Testing the harmonic approximation for a quadratic-plus-cubic potential in two dimensions

A particle in two dimensions has H = −∇² + V with V = r³/4 + 4r² (ħ²/2m = 1). E₀ is its lowest energy. Let C be the estimate of E₀ from the harmonic approximation at the minimum of V. Prove or refute the claim E₀ ≥ C.

Bounds are rounded outwards (lower ones down, upper ones up). Gaps and percentages come from the rounded numbers as printed.

The ground state has no node, so work among radial states. Here ∇²ψ = ψ″ + ψ′/r, with weight r.

V is least at r = 0, where V ≈ 4r², a 2-dimensional oscillator. So C = 2·2 = 4.

For real W(r), integrating ‖ψ′ + Wψ‖² by parts gives H = A†A + U, with A = d/dr + W and U = V + div W − W², where div W = W′ + W/r (it is enough to treat ψ that vanish near r = 0). As A†A ≥ 0, E₀ ≥ inf U, and a number lies under U if the difference can be written with no negative term. With W = ar, U = r³/4 + (4 − a²)r² + 2a, and inf U is largest near a = 2.06. For W = 25r/12,
  div W = 25/6 and W² = 625r²/144
  U = r³/4 − 49r²/144 + 25/6
  U − 61/15 = r³/4 − 49r²/144 + 1/10 = (1/4)r(r − 1)² + (5/32)(r − 4/5)² + r²/288 ≥ 0
so E₀ ≥ 61/15 > 4.06666. That exceeds C, so the claim is true here.

Upper bound. The mean energy of any trial state is at least E₀. The state ψ = e^(−a²r²/2) has ⟨rⁿ⁺²⟩/⟨rⁿ⟩ = (n + 2)/(2a²) and ⟨r⟩ = √π/(2a), and kinetic energy a². So ⟨H⟩ = a² + 3√π/(16a³) + 4/a², which has a minimum near a = 1.44, and a = 23/16 gives E₀ ≤ 529/256 + 768√π/12167 + 1024/529 < 4.11402.

So 4.06666 ≤ E₀ ≤ 4.11402, a gap of 1.2% of the zero-point energy. Numerically (uncertified) E₀ ≈ 4.113749. On the same scale the lower bound misses it by 1.1%, and the upper by 0.0066%. C = 4 lies below the numerical E₀ by 2.8% of that scale.